Glauber dynamics of the Ising model with mixed couplings on the breathing kagome lattice

Every site of the breathing kagome lattice (each site has 2 up-triangle bonds and 2 down-triangle bonds) has a spin + or −. A configuration's weight has a factor 2 per up-triangle bond with equal spins and 5/6 per down-triangle bond with equal spins. At rate 1 each site is redrawn given the rest. Bound the generator's least nonzero decay rate Δ, for all large periodic systems whose sides are multiples of 6 cells.

All bounds and ranges are rounded outwards (lower limits down, upper ones up). The percentage width comes from the printed bounds.

Dobrushin's bound. A one-site difference between two coupled copies heals at rate 1. It spreads to a neighbour no faster than its influence, the total variation by which it changes that neighbour's law. So Δ ≥ 1 − Σ influence. Throughout, outside neighbours are treated as independent, even if shared or adjacent, which only adds cases. A site's law, as one neighbour (the partner) changes, with one row for each value of its odds:
other neighbours | odds +:− without the partner | P(+) if the partner is +, − | influence (decimals rounded up)
up-triangle bond:
up-triangle +, down-triangle ++ | 25:18 | 25/34, 25/61 | 675/2074
up-triangle +, down-triangle +− | 2:1 | 4/5, 1/2 | 3/10
up-triangle +, down-triangle −− | 72:25 | 144/169, 36/61 | 0.2620
up-triangle −, down-triangle ++ | 25:72 | 25/61, 25/169 | 0.2620
up-triangle −, down-triangle +− | 1:2 | 1/2, 1/5 | 3/10
up-triangle −, down-triangle −− | 18:25 | 36/61, 9/34 | 675/2074
down-triangle bond:
up-triangle ++, down-triangle + | 10:3 | 25/34, 4/5 | 11/170
up-triangle ++, down-triangle − | 24:5 | 4/5, 144/169 | 44/845
up-triangle +−, down-triangle + | 5:6 | 25/61, 1/2 | 11/122
up-triangle +−, down-triangle − | 6:5 | 1/2, 36/61 | 11/122
up-triangle −−, down-triangle + | 5:24 | 25/169, 1/5 | 44/845
up-triangle −−, down-triangle − | 3:10 | 1/5, 9/34 | 11/170
With the largest influences rounded up, 1 − (2·0.3255 + 2·11/122) gives Δ ≥ 0.168.

Pairs. Minus the generator is a sum H of projectors hₓ = 1 − (conditional average over site x), which commute unless adjacent, so H² ≥ H + Σ{h,h′} over bonds. Also {h,h′} ≥ −c(h + h′), with c the two sites' maximal correlation given the rest. The largest distinct values:
bond | their odds without each other | joint weights | c²
up-triangle | 25:18, 25:18 | [[625,225], [225,324]] | 151875²/(850·549·850·549) = 0.1059
down-triangle | 5:6, 5:6 | [[25,36], [36,36]] | 396²/(61·72·61·72) = 121/14884
So the largest c on each bond equals the largest influence, and this gains nothing on Dobrushin.

The coefficient of h may depend on the other sites, which h leaves alone. An exact check shows {h,h′} + ah + a′h′ ≥ 0 with these a, listed by the site's odds without its partner, for partner +, −:
down-triangle bond: 10:3 → 0.065, 0.065; 24:5 → 0.053, 0.053; 5:6 → 0.091, 0.091; 6:5 → 0.091, 0.091; 5:24 → 0.053, 0.053; 3:10 → 0.065, 0.065
up-triangle bond: 25:18 → 0.317, 0.337; 72:25 → 0.33, 0.246; 25:72 → 0.246, 0.33; 2:1 → 0.323, 0.291; 18:25 → 0.337, 0.317; 1:2 → 0.291, 0.323
Over its bonds, a site's a add up, for example, to 2·0.065 + 2·0.317 = 0.764 amid up-triangle ++, down-triangle ++; 0.065 + 0.053 + 2·0.323 = 0.764 amid up-triangle ++, down-triangle +−; 2·0.091 + 0.337 + 0.246 = 0.765 amid up-triangle +−, down-triangle ++; 0.091 + 0.091 + 0.291 + 0.291 = 0.764 amid up-triangle +−, down-triangle +−; 2·0.091 + 0.246 + 0.337 = 0.765 amid up-triangle +−, down-triangle −−; 2·0.053 + 2·0.33 = 0.766 amid up-triangle −−, down-triangle ++; 0.053 + 0.065 + 2·0.323 = 0.764 amid up-triangle −−, down-triangle +−; 2·0.065 + 2·0.317 = 0.764 amid up-triangle −−, down-triangle −−. The largest possible sum is 0.766, so Δ ≥ 0.234.

Clusters. A semidefinite program shares the products in H² among the bonds and the connected sets of k sites, so that each set's Σb{h,h′} + Σah is ≥ 0 for every boundary. Then Δ ≥ 1 − Σa, summed over the sets that contain a site.
k | shapes | boundary cases | Δ ≥ (each a constant) | Δ ≥ (each a depends on the neighbours) | unknowns in the latter | seconds
2 | 2 | 42 | 0.168 | 0.237 | 24 | 0.06
3 | 3 | 206 | 0.309 | 0.3330 | 87 | 0.6
4 | 4 | 786 | 0.314 | 0.3342 | 168 | 11
Without the positive products of non-neighbours, k = 4 gives 0.3333.

Upper bound. Δ ≤ ⟨H²⟩/⟨H⟩ for any test function. Take Σεₓuₓ, with u = 1, −1 on +, − and ε having phases in multiples of π/3 whose differences have mean cosine 1 on up-triangle bonds and −1/2 on down-triangle bonds (averaging over the pattern's symmetric images gives every such bond that mean). With dₓ = hₓuₓ, the ratio is 1 + 2Σ_bonds Re(ε*ε′)⟨dd′⟩/Σ_sites |ε|²⟨d²⟩. Each average lies between its extremes over all boundary conditions of a surrounding patch:
patch | ⟨d²⟩ | ⟨dd′⟩ up-triangle | ⟨dd′⟩ down-triangle | Δ ≤
7 sites (0.02 s) | 0.711 to 0.745 | −0.221 to −0.208 | 0.0475 to 0.0504 | 0.378
10 sites (0.04 s) | 0.719 to 0.741 | −0.22 to −0.211 | 0.0478 to 0.0503 | 0.366
14 sites (0.06 s) | 0.73 to 0.736 | −0.219 to −0.214 | 0.0484 to 0.0499 | 0.353
20 sites (2 s) | 0.732 to 0.735 | −0.2181 to −0.2172 | 0.0492 to 0.0495 | 0.3421
Per cell, the last is 1 + (−6·0.2172 − 3·0.0492)/(3·0.735). So 0.3342 ≤ Δ ≤ 0.3421, a width of 2.3% of the upper bound.